Raising a lower bound with many small moment matrices: 5 electrons in 4 orbitals of the radical cation of methylketene

C₃H₄O⁺, the radical cation of methylketene (SMILES CC=C=O, with its heavy atoms numbered from the left). Bond lengths in Å: C2–C3 1.34; C3–O 1.13. We keep 5 electrons in 4 localized ROHF/6-31G* orbitals of the doublet, and freeze the other 24. Filled in the mean field: 1 = sp(O), 2 = π(C3–O). Half filled: 3 = p(C2) + p(C3) − p(O). Empty: 4 = π*(C2–C3–O).

Let a_p and b_p remove an up and a down electron from orbital p, and E_pq = a_p†a_q + b_p†b_q. Then H = Σ h_pq E_pq + ½ Σ (pq|rs) (E_pq E_rs − δ_qr E_ps) is defined by these rounded integrals, with h_pq = h_qp and (pq|rs) = (qp|rs) = (rs|pq). Any others are set to zero. That can drop small repulsion integrals, apart from their mean field, which we add to h. With that and the rounding, this H is only a model of the active space. Energies are in millihartree.
h11 = −3474, h22 = −2999, h33 = −1780, h44 = −1928, h23 = 294, h24 = −287, h34 = 425
(11|11) = 908, (11|22) = 614, (11|33) = 270, (11|44) = 403, (22|22) = 629, (22|33) = 319, (22|44) = 469, (33|33) = 445, (33|44) = 407, (44|44) = 498
(12|12) = 64, (13|13) = 15, (14|14) = 32, (23|23) = 57, (24|24) = 106, (34|34) = 106
(11|23) = −136, (11|24) = 151, (11|34) = −130, (22|23) = −88, (22|24) = 64, (22|34) = −126, (33|23) = 36, (33|24) = −20, (33|34) = 57, (44|23) = 8, (44|24) = −37, (44|34) = −45
(12|13) = −29, (12|14) = 42, (13|14) = −21, (23|24) = −67, (23|34) = 34, (24|34) = −3

E₀ is the lowest energy of this finite-basis H for 5 electrons with total spin 1/2. ⟨H⟩ is linear in the moments γ_pq = ⟨E_pq⟩ and Γ(pq|rs) = ⟨E_pq E_rs⟩ − δ_qr γ_ps, the spin-free one- and two-electron reduced density matrices (RDMs). As H is real, we can take the state to be real, with γ_pq = γ_qp and Γ(pq|rs) = Γ(rs|pq) = Γ(qp|sr). Minimizing ⟨H⟩ over all values of the moments that meet a chosen set of necessary conditions is a semidefinite program, and gives a lower bound (the variational 2-RDM method, or bootstrap).

Our operators are the excitations E_pq, the triplet excitations M_pq = √6 b_p†a_q, the singlet pairs S_pq = b_q a_p + b_p a_q, the triplet pairs T_pq = √6 a_q a_p, the hole pairs S† and T†, and c_p = √2 a_p and c†. The square roots only clear fractions. Averaging a state over all directions of its spin leaves γ and Γ unchanged, so we always do so, for trial states too. Then γ and Γ determine the averages of our operators' products, through ⟨a_p†a_q⟩ = γ_pq/2, ⟨a_p†b_r†b_s a_q⟩ = [2Γ(pq|rs) + Γ(ps|rq)]/6 and ⟨a_p†a_r†a_s a_q⟩ = [Γ(pq|rs) − Γ(ps|rq)]/6, and the same with a and b exchanged.

The N-representability conditions that we impose are:
- Sum rules, two for the number of electrons and one for the total spin: Σ γ_pp = 5, Σ_r Γ(pq|rr) = 4γ_pq and Σ Γ(pq|qp) = −4.
- The square O†O has ⟨O†O⟩ ≥ 0 for every real combination O of the operators in a chosen basis, so that their moment matrix ⟨A†B⟩ is positive semidefinite. It has a block for each type of operator, and the constant 1 counts as type E. Complete blocks give the P (S, T), Q (S†, T†) and G (E, M) conditions.

For a cubic operator O, the three-body terms cancel in the anticommutator {O†, O} = O†O + OO†, which we take as its square. So ⟨{O†, O}⟩ ≥ 0 is one more condition on the same moments (Erdahl). Cubic operators in the basis get blocks of their own, with entries ⟨{A†, B}⟩. The blocks Ec and Ma hold the products E_pq c_r (spin 1/2) and M_pq a_r (spin 3/2), and if complete they give the T2 condition. Sc and Ta hold S_pq c_r (spin 1/2) and T_pq a_r (spin 3/2), and give T1. Not all are independent, as S_pq c_r + S_qr c_p + S_rp c_q = 0.

This H is small enough to diagonalize, so we do that first. To make a trial state, we take the main kets of the exact lowest state, and optimize and round their amplitudes. This trial state, which we don't normalize, gives an upper bound. In its kets, pq creates the singlet pair a_p†b_q† + a_q†b_p†, pp creates a_p†b_p†, and a lone p creates a_p†.
ψ = 500|11 22 3⟩ − 46|11 44 3⟩ − 34|11 33 4⟩ − 30|11 33 2⟩ + 30|11 34 2⟩ + 7|11 22 4⟩ − 7|22 44 3⟩ + 6|11 24 3⟩ − 5|22 33 4⟩
Its energy is U ≈ −9773.127, and its correlation energy, counted from its first ket, is 18.1. The orbitals hold 2.00, 1.96, 1.01 and 0.03 electrons. By the gap we mean U minus the lower bound, and by a gain or loss a rise or fall of the lower bound. We also use E₀ to judge our progress and decide when to stop.

We start with every linear and quadratic operator in the basis. The bound is then −9774.088.

Small matrices are cheaper than large ones, so instead of enlarging that basis we now choose small sets of operators of one type, and require each set's own moment matrix to be positive semidefinite. Sets may overlap. A step can start a new set, extend one, or merge two, and its cost is the number of new entries below the diagonal. At each step we look for moves that would rule out the current minimizer, and shortlist them by cheap estimates that use ψ. We try each candidate by solving again, and keep the one that gains most for its cost. Those that we show or work through are picked afterwards: the best of each sort of move, and a random sample of the others. Choices are made before rounding, and ties or very near ties are broken arbitrarily. Gains, losses and computed bounds follow from the rounded gaps, so a very small gain or loss shows as zero. Moments, matrix entries, weights and other diagnostics are each rounded from unrounded values, so they can disagree in the last digits, or show as zero when small. Numbers are computed in floating point unless they are called proved. Proved bounds are rounded outwards, and the windows between them come from the printed numbers, as do percentages. By the minimizer we mean the optimal moments, taken near their analytic centre if they aren't unique.

The dual solution is a certificate: it writes ⟨H⟩ as the bound plus nonnegative terms, such as weighted squares. A term's slack is its value in ψ, so the slacks add up to the gap and show where the bound, or ψ, falls short. In a tight certificate, an operator's square can therefore have a large weight only if the operator nearly annihilates ψ. A certificate's split into squares isn't unique, so squares that we quote in different places can come from different splits.

Step 1. The gap is 0.961. We try 18 candidates, and show 5.
Terms with most slack, taking at most one from each block: the square of M24 − 0.47 M11 − 0.32 M23 + 0.22 M22 + … with weight 132 has 0.66.
The minimizer has Γ(44|44) = 0.028 (0.017 in ψ). For A = M42a4, B = M23a4 and C = M33a4,
⟨{A†, A}⟩ = 3γ44 − Γ(22|44) − 2Γ(24|42) − 3Γ(44|44) = 0.005
⟨{A†, B}⟩ = −3Γ(23|24) = −0.21, ⟨{B†, B}⟩ = 3γ22 − 2Γ(22|33) − 2Γ(22|44) − Γ(23|32) − Γ(24|42) + Γ(33|44) − Γ(34|43) = 2.98
⟨{A†, C}⟩ = −2Γ(23|34) − Γ(24|33) = 0.20, ⟨{B†, C}⟩ = 3γ23 − 3Γ(23|33) − 2Γ(23|44) − Γ(24|43) = 0.00, ⟨{C†, C}⟩ = 3γ33 − 3Γ(33|33) − Γ(33|44) − 2Γ(34|43) = 2.96
So O = A + 0.1B − 0.07C has ⟨{O†, O}⟩ = −0.021, against 0.012 in ψ.
candidate | a violated O | ⟨{O†, O}⟩ | in ψ | cost | gain
start {M23a4, M33a4, M42a4} | M42a4 + 0.1 M23a4 − 0.07 M33a4 | −0.021 | 0.012 | 3 | 0.195
start {S22c3, S23c4} | S23c4 + 0.04 S22c3 | −0.016 | 0.0047 | 1 | 0.133
start {S22c3, S33c4} | S33c4 + 0.07 S22c3 | −0.013 | 0.0006 | 1 | 0.125
start {S23c4, S33c4} | S23c4 − 0.5 S33c4 | −0.018 | 0.0040 | 1 | 0.080
start {S23c4, S44c3} | S23c4 − 0.04 S44c3 | −0.016 | 0.0047 | 1 | 0.132
We start {S22c3, S23c4}.

Step 2. The gap is 0.828. We try 18 candidates, and show 7.
candidate | a violated O | ⟨{O†, O}⟩ | in ψ | cost | gain
add S33c4 to {S22c3, S23c4} | S33c4 + 0.7 S23c4 + 0.1 S22c3 | −0.012 | 0.0044 | 2 | 0.112
start {E24c4, E32c2, E34c2, E34c4} | E34c2 + 0.1 E32c2 − 0.1 E34c4 + 0.07 E24c4 | −0.0070 | 0.0069 | 6 | 0.036
start {M23a4, M33a4, M42a4} | M42a4 + 0.07 M23a4 − 0.07 M33a4 | −0.0062 | 0.0093 | 3 | 0.062
start {S22c1, S24c1} | S24c1 + 0.02 S22c1 | −0.0012 | 0.00041 | 1 | 0.056
start {S22c3, S33c4} | S33c4 + 0.07 S22c3 | −0.0039 | 0.00064 | 1 | 0.030
start {S22c3, S34c2, S44c3} | S34c2 − 0.05 S22c3 + 0.05 S44c3 | −0.013 | 0.0006 | 3 | 0.192
start {S34c2, S44c3} | S34c2 + 0.06 S44c3 | −0.0023 | 0.010 | 1 | 0.006
We start {S22c3, S34c2, S44c3}.

Step 3. The gap is 0.636. We try 18 candidates, and show 6.
Slack in each block or other part of the certificate, leaving out any that rounds to zero: E 0.03, M 0.31, S 0.15, S† 0.05, Sc 0.10.
candidate | a violated O | ⟨{O†, O}⟩ | in ψ | cost | gain
merge {S22c3, S23c4} and {S22c3, S34c2, S44c3} | S23c4 − 0.4 S34c2 + 0.06 S22c3 − 0.06 S44c3 | −0.0069 | 0.0014 | 2 | 0.121
add S44c2 to {S22c3, S23c4} | S23c4 + 0.4 S44c2 + 0.04 S22c3 | −0.0049 | 0.0014 | 2 | 0.063
add S44c3 to {S22c3, S23c4} | S23c4 + 0.04 S22c3 − 0.04 S44c3 | −0.0050 | 0.0010 | 2 | 0.120
add S23c4 to {S22c3, S34c2, S44c3} | S23c4 + 0.04 S22c3 − 0.04 S44c3 | −0.0050 | 0.0010 | 3 | 0.121
start {S22c3, S33c2, S44c2} | S33c2 + 0.6 S44c2 + 0.05 S22c3 | −0.012 | 0.0082 | 3 | 0.102
start {S23c4, S24c3} | S24c3 − 0.7 S23c4 | −0.0062 | 0.0017 | 1 | 0.117
We start {S23c4, S24c3}.

Step 4. The gap is 0.519. We try 18 candidates, and show 5.
Terms with most slack: the square of M24 − 0.73 M11 + 0.27 M22 − 0.22 M23 + … with weight 114 has 0.27; the square of S34 + S33 + 0.77 S44 − 0.06 S24 + … with weight 38 has 0.07.
candidate | a violated O | ⟨{O†, O}⟩ | in ψ | cost | gain
add S33c4 to {S22c3, S23c4} | S33c4 + 0.07 S22c3 | −0.00083 | 0.00064 | 2 | 0.015
add S33c2 to {S22c3, S34c2, S44c3} | S33c2 + 0.07 S22c3 | −0.0037 | 0.0013 | 3 | 0.111
add S44c2 to {S22c3, S34c2, S44c3} | S44c2 + 0.07 S44c3 | −0.0025 | 0.0021 | 3 | 0.045
start {S22c3, S33c2, S44c2} | S33c2 + 0.5 S44c2 + 0.06 S22c3 | −0.012 | 0.0061 | 3 | 0.171
start {S22c3, S33c4} | S33c4 + 0.07 S22c3 | −0.00083 | 0.00064 | 1 | 0.009
We start {S22c3, S33c2, S44c2}.

Step 5. The gap is 0.348. We try 18 candidates, and show 7.
Slack by part: E 0.022, M 0.108, S 0.002, S† 0.041, T† 0.003, Sc 0.172.
For A = E13c1 and B = E11c3,
⟨{A†, A}⟩ = 2γ11 − Γ(11|11) + Γ(11|33) + 2Γ(13|31) = 1.99846
⟨{A†, B}⟩ = −γ11 − Γ(11|11) = −3.99782, ⟨{B†, B}⟩ = 2γ11 + 2Γ(11|11) = 7.9956
So O = A + 0.5B has ⟨{O†, O}⟩ = −0.00046, against 0 in ψ.
candidate | a violated O | ⟨{O†, O}⟩ | in ψ | cost | gain
merge {S22c3, S23c4} and {S22c3, S33c2, S44c2} | S33c2 + 0.9 S23c4 + 0.6 S44c2 + 0.1 S22c3 | −0.0034 | 0.0035 | 2 | 0.059
add S11c2 to {S22c3, S34c2, S44c3} | S34c2 − 0.05 S22c3 + 0.05 S44c3 − 0.01 S11c2 | −0.00033 | 0.00058 | 3 | 0.025
add S24c3 to {S22c3, S34c2, S44c3} | S34c2 + 0.7 S24c3 − 0.04 S22c3 + 0.04 S44c3 | −0.00061 | 0.00050 | 3 | 0.041
add S33c4 to {S22c3, S34c2, S44c3} | S34c2 − 0.9 S33c4 − 0.1 S22c3 + 0.06 S44c3 | −0.0028 | 0.0012 | 3 | 0.030
add S23c4 to {S22c3, S33c2, S44c2} | S33c2 + 0.9 S23c4 + 0.6 S44c2 + 0.1 S22c3 | −0.0034 | 0.0035 | 3 | 0.059
add S44c3 to {S22c3, S33c2, S44c2} | S33c2 + S44c2 + 0.06 S22c3 + 0.06 S44c3 | −0.0054 | 0.0026 | 3 | 0.023
start {E11c3, E13c1} | E13c1 + 0.5 E11c3 | −0.00046 | 0 | 1 | 0.016
We merge {S22c3, S23c4} and {S22c3, S33c2, S44c2}.

Step 6. The gap is 0.289. We try 18 candidates, and show 7.
Terms with most slack: the square of M24 − 0.48 M11 + 0.19 M34 − 0.11 M44 + … with weight 84 has 0.10; the square of S33c2 + 0.91 S23c4 + 0.53 S44c2 + 0.09 S22c3 with weight 25 has 0.07.
candidate | a violated O | ⟨{O†, O}⟩ | in ψ | cost | gain
merge {S23c4, S24c3} and {S22c3, S23c4, S33c2, S44c2} | S24c3 − 0.8 S33c2 − 0.6 S23c4 − 0.1 S44c2 − 0.06 S22c3 | −0.0016 | 0.0020 | 3 | 0.018
add S23c4 to {S22c3, S34c2, S44c3} | S23c4 + 0.04 S22c3 − 0.035 S44c3 | −0.00051 | 0.00081 | 3 | 0.016
add S24c3 to {S22c3, S34c2, S44c3} | S34c2 + 0.7 S24c3 − 0.04 S22c3 + 0.04 S44c3 | −0.00048 | 0.00050 | 3 | 0.016
add S33c4 to {S22c3, S34c2, S44c3} | S33c4 − 0.9 S34c2 + 0.1 S22c3 − 0.05 S44c3 | −0.0044 | 0.0014 | 3 | 0.053
add S34c2 to {S22c3, S23c4, S33c2, S44c2} | S23c4 + 0.7 S34c2 + 0.6 S33c2 + 0.04 S22c3 | −0.00067 | 0.00086 | 4 | 0.018
add S44c3 to {S22c3, S23c4, S33c2, S44c2} | S23c4 − 0.4 S44c2 − 0.06 S44c3 + 0.04 S22c3 | −0.0014 | 0.0010 | 4 | 0.029
start {E11c3, E13c1} | E13c1 + 0.5 E11c3 | −0.00044 | 0 | 1 | 0.014
We add S33c4 to {S22c3, S34c2, S44c3}.

Step 7. The gap is 0.236. We try 18 candidates, and show 7.
Slack by part: E 0.019, M 0.068, S 0.012, S† 0.031, Sc 0.106.
candidate | a violated O | ⟨{O†, O}⟩ | in ψ | cost | gain
merge {S22c3, S23c4, S33c2, S44c2} and {S22c3, S33c4, S34c2, S44c3} | S23c4 − 0.7 S44c2 − 0.6 S34c2 + 0.5 S33c4 + 0.1 S22c3 − 0.1 S44c3 | −0.0044 | 0.0016 | 9 | 0.102
add S11c2 to {S22c3, S23c4, S33c2, S44c2} | S23c4 + 0.6 S33c2 + 0.6 S44c2 + 0.07 S22c3 + 0.01 S11c2 | −0.0010 | 0.0013 | 4 | 0.036
add S33c4 to {S22c3, S23c4, S33c2, S44c2} | S33c2 − 0.9 S33c4 | −0.00084 | 0.0017 | 4 | 0.013
add S34c2 to {S22c3, S23c4, S33c2, S44c2} | S23c4 + 0.6 S33c2 + 0.6 S34c2 + 0.04 S22c3 | −0.00054 | 0.00066 | 4 | 0.012
add S44c3 to {S22c3, S23c4, S33c2, S44c2} | S23c4 − 0.035 S44c3 + 0.03 S22c3 | −0.00080 | 0.00062 | 4 | 0.034
add S44c2 to {S22c3, S33c4, S34c2, S44c3} | S33c4 − 0.5 S44c2 + 0.07 S22c3 − 0.04 S44c3 | −0.00087 | 0.00089 | 4 | 0.018
start {S24c1, S33c1, S34c1} | S24c1 + 0.5 S34c1 + 0.3 S33c1 | −0.00092 | 0.000092 | 3 | 0.034
We start {S24c1, S33c1, S34c1}.

Step 8. The gap is 0.202. We try 18 candidates, and show 7.
Terms with most slack: the square of S33c2 + 0.93 S23c4 + 0.53 S44c2 + 0.09 S22c3 with weight 26 has 0.07; the square of M24 − 0.25 M11 − 0.09 M42 + 0.08 M34 + … with weight 121 has 0.07.
The minimizer has Γ(22|34) = 0.0189 (0.0208 in ψ; coefficient −252 in ⟨H⟩, counting every term with this moment) and Γ(33|34) = −0.0130 (−0.0126 in ψ; coefficient 114 in ⟨H⟩). For A = S33c2, B = S34c2, C = S33c4 and D = S44c3,
⟨{A†, A}⟩ = 8 − 4γ22 − 8γ33 + 4Γ(22|33) + 4Γ(33|33) = 0.01652
⟨{A†, B}⟩ = −4γ34 + 2Γ(22|34) + 4Γ(33|34) = −0.01585, ⟨{B†, B}⟩ = 4 − 2γ22 − 2γ33 − 2γ44 + Γ(22|33) + Γ(22|44) + 2Γ(33|44) + 2Γ(34|43) = 0.02437
⟨{A†, C}⟩ = −4γ24 + 4Γ(24|33) = 0.0177, ⟨{B†, C}⟩ = 2γ23 − 2Γ(23|33) + 2Γ(24|43) = −0.0176, ⟨{C†, C}⟩ = 8 − 8γ33 − 4γ44 + 4Γ(33|33) + 4Γ(33|44) = 0.020
⟨{A†, D}⟩ = −4Γ(24|34) = 0.0480, ⟨{B†, D}⟩ = 2γ24 + 2Γ(23|34) − 2Γ(24|44) = −0.2376, ⟨{C†, D}⟩ = 4γ34 − 4Γ(33|34) − 4Γ(34|44) = 0.075, ⟨{D†, D}⟩ = 8 − 4γ33 − 8γ44 + 4Γ(33|44) + 4Γ(44|44) = 3.94
So O = A + B − 0.2C + 0.05D has ⟨{O†, O}⟩ = −0.00066, against 0.00049 in ψ.
candidate | a violated O | ⟨{O†, O}⟩ | in ψ | cost | gain
merge {S22c3, S23c4, S33c2, S44c2} and {S22c3, S33c4, S34c2, S44c3} | S33c2 + 0.8 S44c2 + 0.7 S34c2 − 0.4 S33c4 + 0.09 S44c3 | −0.0030 | 0.00075 | 9 | 0.071
add S11c2 to {S22c3, S23c4, S33c2, S44c2} | S23c4 + 0.6 S33c2 + 0.6 S44c2 + 0.07 S22c3 + 0.01 S11c2 | −0.0010 | 0.0013 | 4 | 0.028
add S22c4 to {S22c3, S23c4, S33c2, S44c2} | S33c2 + 0.6 S44c2 − 0.5 S22c4 + 0.07 S22c3 | −0.00050 | 0.0022 | 4 | 0.003
add S44c3 to {S22c3, S23c4, S33c2, S44c2} | S23c4 − 0.7 S44c2 − 0.6 S33c2 − 0.08 S44c3 | −0.0015 | 0.0011 | 4 | 0.028
add S24c3 to {S22c3, S33c4, S34c2, S44c3} | S34c2 + 0.7 S24c3 − 0.04 S22c3 + 0.04 S44c3 | −0.00028 | 0.00050 | 4 | 0.007
add S44c1 to {S24c1, S33c1, S34c1} | S24c1 − 0.2 S44c1 − 0.1 S33c1 | −0.00033 | 0.00037 | 3 | 0.007
start {E11c3, E13c1} | E13c1 + 0.5 E11c3 | −0.00028 | 0 | 1 | 0.005
We merge {S22c3, S23c4, S33c2, S44c2} and {S22c3, S33c4, S34c2, S44c3}.

Step 9. The gap is 0.131. We try 11 candidates, and show 7.
The minimizer has Γ(34|44) = −0.0057 (−0.0063 in ψ; coefficient −90 in ⟨H⟩) and γ44 = 0.02789 (0.02765 in ψ). For A = S34c2, B = S44c2, C = S22c3 and D = S11c2,
⟨{A†, A}⟩ = 4 − 2γ22 − 2γ33 − 2γ44 + Γ(22|33) + Γ(22|44) + 2Γ(33|44) + 2Γ(34|43) = 0.02383
⟨{A†, B}⟩ = −4γ34 + 2Γ(22|34) + 4Γ(34|44) = 0.01420, ⟨{B†, B}⟩ = 8 − 4γ22 − 8γ44 + 4Γ(22|44) + 4Γ(44|44) = 0.01714
⟨{A†, C}⟩ = 2γ24 − 2Γ(22|24) − 2Γ(23|34) − 2Γ(24|33) = 0.2342, ⟨{B†, C}⟩ = −4Γ(24|34) = 0.0423, ⟨{C†, C}⟩ = 8 − 8γ22 − 4γ33 + 4Γ(22|22) + 4Γ(22|33) = 3.94
⟨{A†, D}⟩ = 4Γ(13|14) = 0.045, ⟨{B†, D}⟩ = 4Γ(14|14) = −0.127, ⟨{C†, D}⟩ = −4Γ(12|13) = 0.00, ⟨{D†, D}⟩ = 8 − 8γ11 − 4γ22 + 4Γ(11|11) + 4Γ(11|22) = 7.86
So O = A − 0.8B − 0.05C − 0.02D has ⟨{O†, O}⟩ = −0.00083, against 0.00056 in ψ.
candidate | a violated O | ⟨{O†, O}⟩ | in ψ | cost | gain
add S44c1 to {S24c1, S33c1, S34c1} | S24c1 − 0.2 S44c1 − 0.1 S33c1 | −0.00016 | 0.00037 | 3 | 0.005
add S11c2 to {S22c3, S23c4, S33c2, S33c4, S34c2, S44c2, S44c3} | S34c2 − 0.8 S44c2 − 0.05 S22c3 − 0.02 S11c2 | −0.00083 | 0.00056 | 7 | 0.022
add S11c4 to {S22c3, S23c4, S33c2, S33c4, S34c2, S44c2, S44c3} | (no short one found with round coefficients and a sizeable violation) | – | – | 7 | 0.001
add S22c4 to {S22c3, S23c4, S33c2, S33c4, S34c2, S44c2, S44c3} | S23c4 + 0.7 S33c2 + 0.2 S22c4 + 0.077 S22c3 − 0.02 S44c3 | −0.000090 | 0.0016 | 7 | 0.003
start {E11c3, E13c1} | E13c1 + 0.5 E11c3 | −0.00052 | 0 | 1 | 0.030
start {S11c2, S22c3, S34c2, S44c2} | S34c2 − 0.8 S44c2 − 0.05 S22c3 − 0.02 S11c2 | −0.00083 | 0.00056 | 6 | 0.016
start {S24c1, S33c1, S44c1} | S24c1 − 0.2 S44c1 − 0.1 S33c1 | −0.00016 | 0.00037 | 3 | 0.005
We start {E11c3, E13c1}.

Step 10. The gap is 0.101. We try 11 candidates, and show 6.
Slack by part: E 0.020, M 0.019, S 0.004, S† 0.009, Sc 0.049.
Terms with most slack: the square of S23c4 − 0.77 S34c2 + 0.33 S33c2 − 0.23 S44c2 + … with weight 24 has 0.044; the square of M14 − 0.47 M13 + 0.05 M12 + … with weight 49 has 0.010; the square of E33 + 0.88 E34 + 0.3 E24 − 0.72 + … with weight 103 has 0.010.
The minimizer has Γ(34|44) = −0.0057 (−0.0063 in ψ; coefficient −90 in ⟨H⟩) and γ44 = 0.02786 (0.02765 in ψ). For A = S34c2, B = S44c2, C = S22c3 and D = S11c2,
⟨{A†, A}⟩ = 4 − 2γ22 − 2γ33 − 2γ44 + Γ(22|33) + Γ(22|44) + 2Γ(33|44) + 2Γ(34|43) = 0.02362
⟨{A†, B}⟩ = −4γ34 + 2Γ(22|34) + 4Γ(34|44) = 0.01418, ⟨{B†, B}⟩ = 8 − 4γ22 − 8γ44 + 4Γ(22|44) + 4Γ(44|44) = 0.01710
⟨{A†, C}⟩ = 2γ24 − 2Γ(22|24) − 2Γ(23|34) − 2Γ(24|33) = 0.2335, ⟨{B†, C}⟩ = −4Γ(24|34) = 0.0419, ⟨{C†, C}⟩ = 8 − 8γ22 − 4γ33 + 4Γ(22|22) + 4Γ(22|33) = 3.94
⟨{A†, D}⟩ = 4Γ(13|14) = 0.045, ⟨{B†, D}⟩ = 4Γ(14|14) = −0.121, ⟨{C†, D}⟩ = −4Γ(12|13) = 0.00, ⟨{D†, D}⟩ = 8 − 8γ11 − 4γ22 + 4Γ(11|11) + 4Γ(11|22) = 7.86
So O = A − 0.8B − 0.05C − 0.02D has ⟨{O†, O}⟩ = −0.00080, against 0.00056 in ψ.
candidate | a violated O | ⟨{O†, O}⟩ | in ψ | cost | gain
add S44c1 to {S24c1, S33c1, S34c1} | S34c1 + 0.8 S33c1 + 0.38 S44c1 | −0.00016 | 0.00084 | 3 | 0.000
add S11c2 to {S22c3, S23c4, S33c2, S33c4, S34c2, S44c2, S44c3} | S34c2 − 0.8 S44c2 − 0.05 S22c3 − 0.02 S11c2 | −0.00080 | 0.00056 | 7 | 0.023
add S22c4 to {S22c3, S23c4, S33c2, S33c4, S34c2, S44c2, S44c3} | S23c4 − 0.8 S34c2 + 0.3 S22c4 − 0.3 S44c2 − 0.074 S44c3 + 0.07 S22c3 | −0.00018 | 0.0013 | 7 | 0.004
start {E11c4, E14c1} | E14c1 + 0.5 E11c4 | −0.000088 | 0 | 1 | 0.003
start {S11c2, S22c3, S34c2, S44c2} | S34c2 − 0.8 S44c2 − 0.05 S22c3 − 0.02 S11c2 | −0.00080 | 0.00056 | 6 | 0.018
start {S22c1, S23c1, S24c1, S44c1} | S44c1 − 0.7 S24c1 + 0.08 S22c1 + 0.02 S23c1 | −0.0010 | 0.00022 | 6 | 0.026
We start {S22c1, S23c1, S24c1, S44c1}.

We stop here, because the gap meets our target of 0.083. We did try 12 more candidates, which would have gained up to 0.012, but we leave them out. We end with 5 sets and 32 entries, for which the bound is −9773.202 and the gap is 0.075:
set | loss if removed
E11c3, E13c1 | 0.036
S23c4, S24c3 | 0.000
S24c1, S33c1, S34c1 | 0.021
S22c3, S23c4, S33c2, S33c4, S34c2, S44c2, S44c3 | 0.717
S22c1, S23c1, S24c1, S44c1 | 0.026
Merging all the sets of each type would take 92 entries and leave a gap of 0.063.

Completing every cubic block would leave a gap of 0.020.

The sum-of-squares certificate for the conditions that we chose, rounded to rational numbers and verified in exact arithmetic, proves E₀ ≥ −9773.202. These are some of its main squares:
weight | operator | slack
211 | S22† − 0.14 S34† + 0.09 S44† + 0.07 S33† + … | 0.001
76 | E13c1 + 0.5 E11c3 | 0
62 | S24c1 + 0.52 S34c1 + 0.33 S33c1 | 0.002
42 | S34c2 − 0.8 S23c4 + 0.56 S44c2 + 0.53 S33c2 + … | 0.021
36 | S44c1 − 0.71 S24c1 + 0.08 S22c1 + … | 0.007
12 | S33c2 + 0.67 S23c4 − 0.47 S33c4 + 0.09 S44c2 + … | 0.021
Since S34c2 takes an electron from the nearly empty π*(C2–C3–O), and its adjoint puts an electron into the nearly full π(C3–O), both nearly annihilate ψ, and its square averages to only 0.023 there.
To see why S44c1 and S22c1 go together, note that S44c1|11 44 3⟩ = S22c1|11 22 3⟩. These kets have amplitudes −46 and 500 in ψ, so they cancel in S44c1 + 0.092 S22c1. Its square averages to 0.00001 in ψ, against 0.066 for S44c1 alone.
Since S23c4 takes an electron from the nearly empty π*(C2–C3–O), and its adjoint puts an electron into the nearly full π(C3–O), both nearly annihilate ψ, and its square averages to only 0.011 there.

With the trial state, we have proved −9773.202 ≤ E₀ ≤ −9773.126, a window of 0.076, or 0.42% of ψ's correlation energy. Our earlier diagonalization gave E₀ ≈ −9773.146, so the lower bound is off by 0.056 and the upper by 0.020.